H₂⁺ at a bond length of 4 in a spheroidal cavity: a two-sided bound from Temple's inequality, and the terms that raise the lower bound

An electron moves around two fixed nuclei on the z axis: A, of charge 1, at z = −2, and B, of charge 1, at z = 2. Its distances are a from A and b from B. A hard wall confines it to a + b ≤ 16. E is the ground-state energy. In atomic units, without the constant Coulomb energy between A and B,
  H = −∇²/2 + V, with V = −1/a − 1/b.
The task is to bound E from both sides, without a basis set. Proved bounds are rounded outwards at each step, starting from unrounded values. The window and the final percentages come from the printed energies, and a number after “at most” is rounded up.

Use the prolate spheroidal coordinates λ = (a + b)/4 and μ = (a − b)/4, and let p = λ² − μ², so that 1 ≤ λ ≤ 4, −1 ≤ μ ≤ 1 and V = −λ/p. The lowest state is unique and has no nodes, so it is a function of λ and μ that is even in μ. With Δ = ∇²,
  |∇λ|² = (λ² − 1)/(4p), |∇μ|² = (1 − μ²)/(4p), ∇λ·∇μ = 0, Δλ = λ/(2p), Δμ = −μ/(2p).

Let E₁ be the next level among states of this form, or the start of their continuum if there is none. On these states (H − E)(H − E₁) ≥ 0, as no level lies between. For a trial state with mean ⟨H⟩ < E₁ and variance σ² = ⟨H²⟩ − ⟨H⟩², that gives
  ⟨H⟩ − σ²/(E₁ − ⟨H⟩) ≤ E ≤ ⟨H⟩ (Temple's inequality).
E₁ may be replaced by a proved lower bound that is still above ⟨H⟩, but not by a variational estimate, which is too high. So first bound E₁ from below.

Share the kinetic energy between K = −κ∇²/2 − 1/a − 1/b and L = −η²∇²/2, with κ + η² = 1.
Take K first, without the wall. In every state of this symmetry ⟨1/a⟩ = ⟨1/b⟩, so both nuclei may be put at A. Dropping the condition on parity can then only lower each level. The result is hydrogen-like, with levels −2/(κn²), and among all states with this angular momentum about the axis there is one with n = 1 below those with n = 2. So its two lowest levels are at least K₀ = −2/κ and K₁ = −1/(2κ).
Now take L. The spheroid lies inside a sphere of radius 8, which has lower levels. The kinetic energy's levels are η²j²/128, where for the two lowest of this symmetry j is the first zero of the Bessel function of order 1/2 (j² > 9.86) or 5/2 (j² > 33.21). So its two lowest levels are at least L₀ = 0.07703η² and L₁ = 0.2594η².
By Weyl's inequality, E₁ is at least K₁ + L₀ and at least K₀ + L₁. Scan η from 0 to 0.95 in steps of 0.05. Some of the results, including the best, are:
  η | K₁ + L₀ | K₀ + L₁
  0 | −0.500 | −2.000
  0.3 | −0.543 | −2.175
  0.6 | −0.754 | −3.032
  0.9 | −2.570 | −10.317
The best is η = 0, which proves E₁ ≥ −0.500.

So use E₁ ≥ −0.5. Now take ψ = wP exp(−S), where w = 4 − λ vanishes on the wall. For any function g,
  H(g exp(−S)) = (Wg + ∇S·∇g − Δg/2) exp(−S), with W = V + ΔS/2 − |∇S|²/2.
The variance is the mean square of Hψ/ψ − ⟨H⟩, the deviation of the local energy. Each round shows how much of it lies in a few regions, but chooses its term by scanning a fixed list of 13 terms for P and 3 for S. A constant in a denominator is tried at two values, and the better is used. Terms are ranked by the lower bound that they give. The best term, one of the next four, the one with the lowest ⟨H⟩ and a few drawn at random are shortlisted and optimized more thoroughly, and the best of them is kept. A large variational calculation, which is no part of the proof, is done first to set the regions and the constants, to measure gains and to judge when to stop.
The tables below are only computed. Those of the shortlists use unrounded values, and leave out near-ties with the best. For each state that is kept, P is optimized again after S is rounded, and ⟨H⟩ and σ² are enclosed by quadrature with rigorous error bounds.

Start with S = 2λ and P = 1.
Then ⟨H⟩ ≈ −0.7229 and σ² ≤ 0.0791. Temple's correction is at most 0.0791/0.222 ≤ 0.357, which proves −1.080 ≤ E ≤ −0.722.

Round 1. Of four regions, which may overlap, those with the most variance are:
  region | probability | share of σ² | mean deviation there
  min(a, b) < 0.52 | 3% | 62% | −0.9
  λ < 1.04 | 10% | 38% | 0.08
  μ² < 0.02 | 18% | 8% | 0.16
With all the parameters optimized again for each shortlisted term:
  term | its coefficient | ⟨H⟩ | σ² | lower bound
  λ²μ² in P | 2.1 | −0.77507 | 0.0284 | −0.8784
  μ² in S | −0.93 | −0.79349 | 0.00249 | −0.8020
  μ²/λ in P | 1.9 | −0.79104 | 0.00936 | −0.8232
  λ² in S | −0.34 | −0.72385 | 0.0739 | −1.054
  λ in P | no gain (meaning under about 1% of what is left to gain)
  μ² in P | 2.1 | −0.79275 | 0.00928 | −0.8244
Keep μ² in S. Rounded, S = 1.9λ − 0.93μ² and P = 1.
Then ⟨H⟩ ≈ −0.793560 and σ² ≤ 0.00247. Temple's correction is at most 0.00247/0.293 ≤ 0.00844, which proves −0.80200 ≤ E ≤ −0.79355.

Round 2. Of four regions, which may overlap, those with the most variance are:
  region | probability | share of σ² | mean deviation there
  min(a, b) < 0.52 | 7% | 19% | −0.049
  λ < 1.04 | 9% | 26% | 0.009
  μ² < 0.02 | 10% | 24% | 0.072
With all the parameters optimized again for each shortlisted term:
  term | its coefficient | ⟨H⟩ | σ² | lower bound
  μ⁶ in P | −0.073 | −0.7954442 | 7.10×10⁻⁴ | −0.79785
  μ² in P | 1.0 | −0.7959310 | 8.59×10⁻⁵ | −0.796221
  λ³ in P | no gain
  μ⁴ in S | 0.19 | −0.7958534 | 2.14×10⁻⁴ | −0.796578
  μ⁴ in P | −0.14 | −0.7957537 | 3.36×10⁻⁴ | −0.796889
Keep μ² in P. Rounded, S = 1.89λ − 0.39μ² and P = 1 + 1.01μ².
Then ⟨H⟩ ≈ −0.7959284 and σ² ≤ 8.70×10⁻⁵. Temple's correction is at most 8.70×10⁻⁵/0.295 ≤ 2.95×10⁻⁴, which proves −0.796224 ≤ E ≤ −0.795928.
In one more round, the best term closes less than a fifth of the gap from the last table's best bound to the large calculation's E, so stop here.

The window is 3.0×10⁻⁴ wide. The large variational calculation gives E ≈ −0.796056 and E₁ ≤ −0.272 (computed). So 57% of the window lies below E, and a better bound on E₁ could cut Temple's correction by at most 44%.